Four bosons in a lattice of five wells, in one dimension

Four bosons (ħ = m = 1) move in the continuum between hard walls at x = ±10, in the potential v(x) = −0.25 cos(πx/2). They have the Rydberg-dressed repulsion w(r) = 2/[1 + (r/2)⁶]. E is the lowest level, and E′ the second level.

Bounds, including those on one-particle levels, are rounded outwards (lower ones down, upper ones up). Gaps come from the printed numbers.

The lowest one-particle levels are:
orbital | free wavenumber | energy to first order in v | certified at least
1 | (1/20)π | 0.012 + 0 | −0.014
2 | (1/10)π | 0.049 + 0 | 0.020
3 | (3/20)π | 0.111 + 0 | 0.073
4 | (1/5)π | 0.197 + 0 | 0.138
5 | (1/4)π | 0.308 − 0.125 | 0.177
Dropping w gives E ≥ −4 × 0.014 = −0.056.

A preliminary trial state gives E ≤ 0.65. Bazley's inequality w ≥ P[P(w + c)⁻¹P]⁻¹P − c holds for any projection P and shift c > 0. If P keeps the orbital products with energy under the cutoff 0.65 + 6c, all others stay at or above 0.65, and a finite matrix gives the bound. Projected singly, the pairs in the orbitals (1,1,1,1), even or odd under exchange, would trade means for harmonic means:
pair | number | ⟨w⟩ | 1/⟨1/(w + 0.05)⟩ − 0.05
(1,1) even | 6 | 0.610 | 0.052
First order is about −0.056 + 6 × 0.610 ≈ 3.604. The cutoff 0.95 keeps 137 states and gives 0.429. The best trial state's main configurations in the first eight orbitals have these uncertified weights.
orbitals | energy | in that matrix's lowest state | in the best trial state
(1,1,4,4) | −2 × 0.014 + 2 × 0.138 = 0.248 | 0.1165 | 0.1107
(1,1,1,3) | −3 × 0.014 + 0.073 = 0.031 | 0.0983 | 0.0867
(1,1,2,4) | −2 × 0.014 + 0.020 + 0.138 = 0.130 | 0.0640 | 0.0695
(1,2,4,5) | −0.014 + 0.020 + 0.138 + 0.177 = 0.321 | 0.0593 | 0.0513
(1,1,1,5) | −3 × 0.014 + 0.177 = 0.135 | 0.0495 | 0.0437
(1,1,2,2) | −2 × 0.014 + 2 × 0.020 = 0.012 | 0.0423 | 0.0394
(3,4,4,5) | 0.073 + 2 × 0.138 + 0.177 = 0.526 | 0.0401 | 0.0325
all others | – | 0.5300 | 0.5662

Rayleigh–Ritz gives upper bounds, and gaps are relative to w's effect, 0.544.
c | cutoff | states | lower | upper | gap | time
0.05 | 0.95 | 137 | 0.42 | 0.54 | 22% | 40 ms
0.2 | 1.85 | 411 | 0.468 | 0.497 | 5.3% | 90 ms
0.5 | 3.65 | 1414 | 0.4826 | 0.4880 | 0.99% | 0.96 s
At the fixed cutoff 1.85, c = 0.01 gives 0.454, c = 0.1 gives 0.463, c = 0.2 gives 0.468 and c = 0.22 gives 0.468. Altogether 0.4826 ≤ E ≤ 0.4880.

The same method encloses the other states.
state | bound without w | main orbitals and weight | lower | upper | minus E
second level | −0.022 | (2,3,3,3), 9% | 0.5850 | 0.5917 | [0.0970, 0.1091]
third level | 0.012 | (2,2,3,3), 9% | 0.668 | 0.694 | [0.1800, 0.2114]

Other repulsions give:
w | E | E′ − E
0.2/[1 + (r/2)⁶] | [0.15122, 0.15214] | [0.04772, 0.04964]
0.5/[1 + (r/2)⁶] | [0.2778, 0.2813] | [0.0499, 0.0576]
1/[1 + (r/2)⁶] | [0.3739, 0.3829] | [0.0621, 0.0831]
3/[1 + (r/2)⁶] | [0.532, 0.572] | [0.078, 0.168]